The spin of five strongly repelling electrons on a seven-site cluster with 11 bonds

The seven sites have one orbital each, and the 11 bonds are 1–2–…–7, 1–7, 2–6, 3–5, 3–7 and 4–6. The Hamiltonian is H = −t Σ hᵢⱼ + U Σ nᵢ↑nᵢ↓, where hᵢⱼ = Σσ (c†ᵢσ cⱼσ + h.c.) hops along a bond. Here t = 1, so energies are in units of t.

This finite Hubbard model holds five electrons, and E(S) is its lowest energy with total spin S. Which spin does the ground state have at large U, and from which U on can that be proved?

Each U that suffices for the proof is rounded up, as are bounds marked ≤. Ratios come from the printed numbers.

The one-electron levels are −3.26869, −1.27274, 0 (twice), 0.66960, 1 and 2.87183. The fully polarized state fills the lowest five, for an energy of −3.8718 at any U. Let T be the hopping, P project on states with no doubly occupied site, and Q = 1 − P. At U = ∞ only PTP is left.

S | multiplets in P | in Q | lowest of T | lowest of PTP
1/2 | 105 | 385 | −9.0829 | −4.2936
3/2 | 84 | 140 | −7.8101 | −4.3421
5/2 | 21 | 0 | −3.8718 | −3.8718

The quartet wins at U = ∞, and since that state feels no repulsion, its energy E* ≈ −4.3421 is an upper bound at every U. For another spin, let γ be the height of PTP above E*, and κ the depth of T below E*, so that Q(H − E*)Q ≥ U − κ. With B = QTP, the Schur complement shows that this spin lies above E* once U > κ + ‖B(PTP − E*)⁻¹B†‖, and more crudely once U > κ + ‖B‖²/γ. For S = 1/2 the crude value is about 4.7408 + 22.27/0.0485. Keeping all of QHQ gives the exact U at which the spin passes E*. Each value is rounded up and verified (0.1 s in all), and covers every larger U. S = 5/2 has no states in Q, and stays above E*.

S | κ | γ | ‖B‖² | U that suffices: crude | with the resolvent | with all of QHQ
1/2 | 4.7408 | 0.0485 | 22.27 | 464 | 341 | 335

So the ground state is a quartet for every U ≥ 335. The crude test asks for 1.39 times that, and the resolvent for 1.02 times. The quartet's own energy is lower at finite U, and an upper bound found at one U holds for all smaller U. Using it in place of E* extends the proof a step at a time.

from U | E(3/2) ≤ | first other spin to reach it | proved down to U
335 | −4.3735 | 1/2 | 203
203 | −4.3938 | 1/2 | 162
162 | −4.4068 | 1/2 | 143
143 | −4.4153 | 1/2 | 133
133 | −4.4208 | 1/2 | 128

Together these prove S = 3/2 for all U ≥ 128, and one more step would gain under 3%. Uncertified values of E(S) − E*, for the spins that depend on U, are:

U | S = 1/2 | S = 3/2
10 | −1.357 | −0.931
20 | −0.717 | −0.499
50 | −0.270 | −0.207
100 | −0.113 | −0.104
200 | −0.032 | −0.052
500 | 0.016 | −0.021
1000 | 0.032 | −0.011

Other electron numbers N < 7 go the same way.

N | E* | other S | κ | γ | ‖B‖² | U with the resolvent | with all of QHQ
2 | −5.4386 (S = 0) | 1 | −0.8972 | 0.8972 | 0.00 | 0 | 0
3 | −5.9861 (S = 1/2) | 3/2 | −1.4447 | 1.4447 | 0.00 | 0 | 0
4 | −5.6713 (S = 0) | 1 | 2.1388 | 0.2263 | 16.89 | 46.6 | 41
4 | the same | 2 | −1.1299 | 1.1299 | 0.00 | 0 | 0
6 | −3.0832 (S = 2) | 0 | 5.9997 | 0.3098 | 25.97 | 57.1 | 49.8
6 | the same | 1 | 5.9997 | 0.0967 | 22.05 | 168 | 161
6 | the same | 3 | −0.2114 | 0.2114 | 0.00 | 0 | 0